Choosing moments to bound the energy of a C₂₂H₁₆ hydrocarbon with four hexagons in the Hubbard model

The molecule is C₂₂H₁₆, with the SMILES C=Cc1c2ccccc2c(C=C)c2cc3ccccc3cc12. Its 22 carbons, numbered in that order, have one π orbital each, and the 25 bonds are 1–2–…–12, 13–14–…–22, 3–22, 4–9, 10–13, 13–22 and 15–20. The Hamiltonian is H = −t Σ hᵢⱼ + U Σ nᵢ↑nᵢ↓, where hᵢⱼ = Σσ (c†ᵢσ cⱼσ + h.c.) hops along a bond. Here t = 1 and U = 3, so energies are in units of t.

E₀ is the lowest energy of this finite lattice model with 22 π electrons. Which of nine families of constraints raise a lower bound on it most?

Bounds are rounded outwards (lower ones down, upper ones up), and in the table of candidates, shares between 1.5% and 2% are rounded down. Unless stated otherwise, gaps and percentages come from the printed numbers.

The Hückel levels are ±2.546, ±2.219, ±1.813, ±1.788, ±1.398, ±1.275, ±1 (three times), ±0.693 and ±0.221, so 22 free electrons close a shell below a gap of 0.442, at a total of −29.91. With the interaction, the best determinant found, which breaks spin symmetry with |n↑ − n↓| up to 0.77, gives E₀ ≤ −14.527, and a matrix-product state of bond dimension 200 gives E₀ ≤ −16.852. Their difference, 2.325, serves as the correlation energy.

A ground state makes the matrix ⟨A†B⟩ positive semidefinite for A, B in any list of operators, and has ⟨A†(Σnᵢ − 22)⟩ = 0, so the least ⟨H⟩ under these conditions is a lower bound. The first list has 1, cᵢσ, nᵢ, nᵢ↑nᵢ↓, cᵢ↑cᵢ↓, the spins Sᵢ and their adjoints. Averaging over spin rotations, particle–hole conjugation and the twofold symmetry of H leaves 561 unknown moments, and the bound is −29.907, which up to rounding is no better than dropping the interaction. No state has the optimal moments found. They make atom 2 empty, single and double with probabilities p₀ = 0.000, p₁ = 1.000 and p₂ = 0.000, for which Cauchy–Schwarz limits √(⟨h₁₂⟩² + ⟨h₂₃⟩²) to √(8p₁)(√p₀ + √p₂) = 0.00, yet they have √(1.741² + 0.928²) = 1.97.

At atom 3 the equations of motion are
  [c₃↑, H] = −c₂↑ − c₄↑ − c₂₂↑ + 3n₃↓c₃↑,
  [n₃↓c₃↑, H] = 3n₃↓c₃↑ − (n₃↓c₂↑ − S⁻₃c₂↓ + c†₂↓c₃↑c₃↓) − (n₃↓c₄↑ − S⁻₃c₄↓ + c†₄↓c₃↑c₃↓) − (n₃↓c₂₂↑ − S⁻₃c₂₂↓ + c†₂₂↓c₃↑c₃↓).
They suggest some of these nine candidates, each taken together with adjoints, spin-rotated images and i ↔ j:
- Hubbard operators: nᵢ↓cᵢ↑ on the 22 atoms
- bond hops: c†ᵢσ cⱼσ′ on the 25 bonds
- bond pairs: cᵢσ cⱼσ′ on the 25 bonds
- spin-dressed electrons: Sᶻᵢcⱼ↑ + S⁻ᵢcⱼ↓ on the 25 bonds
- charge-dressed electrons: nᵢcⱼ↑ on the 25 bonds
- pair-dressed holes: c†ⱼ↓cᵢ↑cᵢ↓ on the 25 bonds
- exchange operators: Sᵢ·Sⱼ on the 25 bonds
- three-site density matrices: ρ ⪰ 0 on the 36 connected triples
- stationarity conditions: ⟨[H, A†B]⟩ = 0, true of any eigenstate, for A and B of the form cᵢ↑ or nᵢ↓cᵢ↑

Each round tries every candidate left. The table gives the share of the remaining gap that it closes, and the best is kept. A row ends when its family is kept, and too large means over 3500 moments. We stop after five rounds. Figures for sets whose bounds aren't printed use unrounded values.

candidate | round 1 | round 2 | round 3 | round 4 | round 5
Hubbard operators | 87%
bond hops | 78% | 1% | 8% | 0.4% | too large
bond pairs | 44% | 0% | 0% | 1% | too large
spin-dressed electrons | 0% | 51%
charge-dressed electrons | 57% | 19% | 4% | 9% | too large
pair-dressed holes | 46% | 7% | 1.9% | 12%
exchange operators | 0% | 0% | 0% | 0% | too large
three-site density matrices | 66% | 16% | 16%
stationarity conditions | 0% | 0% | 1% | 3% | 2%

round | added | moments | largest block | seconds for the kept set | E₀ ≥ | gap/correlation energy
1 | Hubbard operators | 737 | 22 | 0.5 | −18.533 | 72%
2 | spin-dressed electrons | 1529 | 47 | 2.6 | −17.671 | 35%
3 | three-site density matrices | 2051 | 47 | 8.4 | −17.542 | 30%
4 | pair-dressed holes | 3281 | 72 | 24 | −17.461 | 26%
5 | stationarity conditions | 3432 | 72 | 35 | −17.446 | 26%

The spin-dressed electrons work together with the Hubbard operators: they raise the bound by under 0.001 in round 1, but by 0.862 in round 2. Once the Hubbard operators are in, the gain from bond hops falls from 10.220 to 0.009. Leaving one family out of the final set multiplies its gap by 2.8 (Hubbard operators), 1.79 (spin-dressed electrons), 1.34 (three-site density matrices), 1.13 (pair-dressed holes) and 1.03 (stationarity conditions).

Here are some uncertified moments of the optima found, beside the symmetry-averaged trial state's. Spin correlations are left out where the energy needn't fix them yet.

moment | round 1 | round 2 | round 5 | trial state
⟨n₁↑n₁↓⟩ | 0.080 | 0.091 | 0.096 | 0.102
⟨n₂↑n₂↓⟩ | 0.121 | 0.127 | 0.128 | 0.131
⟨n₃↑n₃↓⟩ | 0.120 | 0.138 | 0.142 | 0.156
⟨n₄↑n₄↓⟩ | 0.133 | 0.147 | 0.152 | 0.166
⟨n₅↑n₅↓⟩ | 0.113 | 0.127 | 0.132 | 0.141
⟨n₆↑n₆↓⟩ | 0.119 | 0.130 | 0.135 | 0.144
⟨n₁₃↑n₁₃↓⟩ | 0.133 | 0.147 | 0.152 | 0.167
⟨h₁₂⟩ | 1.376 | 1.390 | 1.413 | 1.452
⟨h₂₃⟩ | 0.946 | 0.889 | 0.829 | 0.795
⟨h₃₄⟩ | 0.905 | 0.937 | 0.968 | 0.976
⟨h₃,₂₂⟩ | 0.905 | 0.920 | 0.944 | 0.930
⟨h₄₅⟩ | 1.037 | 1.017 | 1.011 | 0.968
⟨h₄₉⟩ | 0.934 | 0.929 | 0.909 | 0.964
⟨h₅₆⟩ | 1.181 | 1.215 | 1.237 | 1.282
⟨S₁·S₂⟩ | – | −0.475 | −0.475 | −0.487
⟨S₂·S₃⟩ | – | −0.228 | −0.174 | −0.138
⟨S₃·S₄⟩ | – | −0.240 | −0.212 | −0.188
⟨S₃·S₂₂⟩ | – | −0.231 | −0.199 | −0.168
⟨S₄·S₅⟩ | – | −0.265 | −0.228 | −0.186
⟨S₄·S₉⟩ | – | −0.220 | −0.168 | −0.173

With the multipliers checked in interval arithmetic, the families kept give −17.446 ≤ E₀ ≤ −16.852. For other values of U, here is the bracket with the first list and Hubbard operators, and the share of it that one more family closes.

U | 1 | 2 | 4 | 8 | 16
E₀ ≤ | −24.756 | −20.409 | −14.007 | −7.909 | −4.107
E₀ ≥ | −25.119 | −21.433 | −16.223 | −10.513 | −5.920
bond hops | 0% | 0.1% | 1% | 1% | 1%
bond pairs | 0% | 0% | 0% | 0% | 0%
spin-dressed electrons | 45% | 51% | 50% | 50% | 54%
charge-dressed electrons | 18% | 19% | 19% | 19% | 16%
pair-dressed holes | 9% | 8% | 6% | 4% | 2%
exchange operators | 0% | 0% | 0% | 0% | 0%
three-site density matrices | 9% | 13% | 18% | 26% | 33%
stationarity conditions | 0% | 0% | 0% | 0% | 0%